Quantum Max Cut on a 4-regular graph with 8 vertices and 16 edges

On 8 qubits, hᵢⱼ = (1 − SWAPᵢⱼ)/2 projects on a singlet. Bound the top eigenvalue λ of Σ hᵢⱼ over the 16 edges 1–2, 1–3, 1–6, 1–8, 2–3, 2–4, 2–7, 3–4, 3–5, 4–5, 4–7, 5–6, 5–8, 6–7, 6–8, 7–8.

Bounds are rounded outwards (lower ones down, upper ones up). Percentages come from the printed bounds, and the share of λ that the matching achieves is rounded down.

Any state's score bounds λ from below. A maximum cut, {1,4,5,7} | {2,3,6,8}, misses 2–3, 4–5, 4–7, 6–8, and scores 12/2 as a product state. Singlets on the matching 1–2, 3–5, 4–7, 6–8 leave 1/4 on the other edges, and score 4 + 12/4 = 7.

From above, a star of d edges has Σh ≤ (d+1)/2, so the positive parts of 2⟨h⟩ − 1 form a fractional matching. Its dual, yᵢ + yⱼ ≥ 1 with y = 1/2 on every vertex, gives λ ≤ (16 + 4)/2 = 10.

Squares of Hermitian operators are nonnegative, and expand by h² = h and {hᵢⱼ, hᵢₖ} = (hᵢⱼ + hᵢₖ − hⱼₖ)/2. Images are under the 12 symmetries generated by (6 8), (2 3)(5 7) and (1 7)(3 4).
  (2 − (h₁₆ + h₅₆ + h₆₇ + h₆₈))² = 4 − 1.5(h₁₆ + h₅₆ + h₆₇ + h₆₈) − 0.5(h₁₅ + h₁₇ + h₁₈ + h₅₇ + h₅₈ + h₇₈), weight 3, 2 images
  (3 − 2(h₁₂ + h₁₃ + h₂₃))² = 9 − 6(h₁₂ + h₁₃ + h₂₃), weight 1, 3 images
The weighted sum is ≥ 0, with constant 2×3×4 + 3×9 = 51. Dropping non-edges, each coefficient of −h should reach 6:
  1–2, 1–3, 2–7, 3–5, 4–5, 4–7: 6
  1–6, 1–8, 5–6, 5–8, 6–7, 7–8: 3×1.5 + 3×0.5 = 6
  2–3, 2–4, 3–4: 6
  6–8: 2×3×1.5 = 9
So λ ≤ 51/6 = 8.5.

Diagonalization certifies 7.99999 ≤ λ ≤ 8.00001. Measured from the lower end, the stars are 25% off and these squares 6.3%. At level k of a hierarchy, a semidefinite program finds the best sum of squares of degree-k polynomials in Paulis or swaps:
  Pauli level 1 (7 moments): λ ≤ 10.5823, 32% off
  swap level 1 (37 moments): λ ≤ 8.1175, 1.5% off
  Pauli level 2 (37 moments): λ ≤ 8.0596, 0.75% off
  swap level 1 plus products of two edges (88 moments, 0.2 s): λ ≤ 8.00001, <0.001% off

Uncertified ⟨h⟩ at swap level 1 (in brackets, one of several top eigenstates, symmetrized), for one edge of each symmetry class: 0.47 (0.43) on 1–2, 0.63 (0.65) on 1–6, 0.48 (0.50) on 2–3, 0.07 (0.00) on 6–8. The relaxation puts 4.030 on the 10 pairs within {1,5,6,7,8}, where a total spin ≥ 1/2 allows (5 − 1)(5 + 3)/8 = 4. That constraint alone gives 8.1149, closing 2% of the gap.

Total spin 4 scores 0. For each lower total spin S, the top eigenvalue, and its bound from swap level 1 with ⟨hS²⟩ = S(S+1)⟨h⟩ imposed:
  S = 3, irrep [7,1], dimension 8 − 1 = 7: x/2 ≈ 3.281, where x² − 9x + 16 = 0; bound 3.286
  S = 2, irrep [6,2], dimension 28 − 8 = 20: x/2 ≈ 5.837, where x³ − 25x² + 196x − 472 = 0; bound 5.883
  S = 1, irrep [5,3], dimension 56 − 28 = 28: 7.539; bound 7.583
  S = 0, irrep [4,4], dimension 70 − 56 = 14: 8; bound 8.048
Only S = 0 has a bound reaching λ.

By the printed squares alone, the matching achieves 7/8.5 ≥ 82.3% of λ.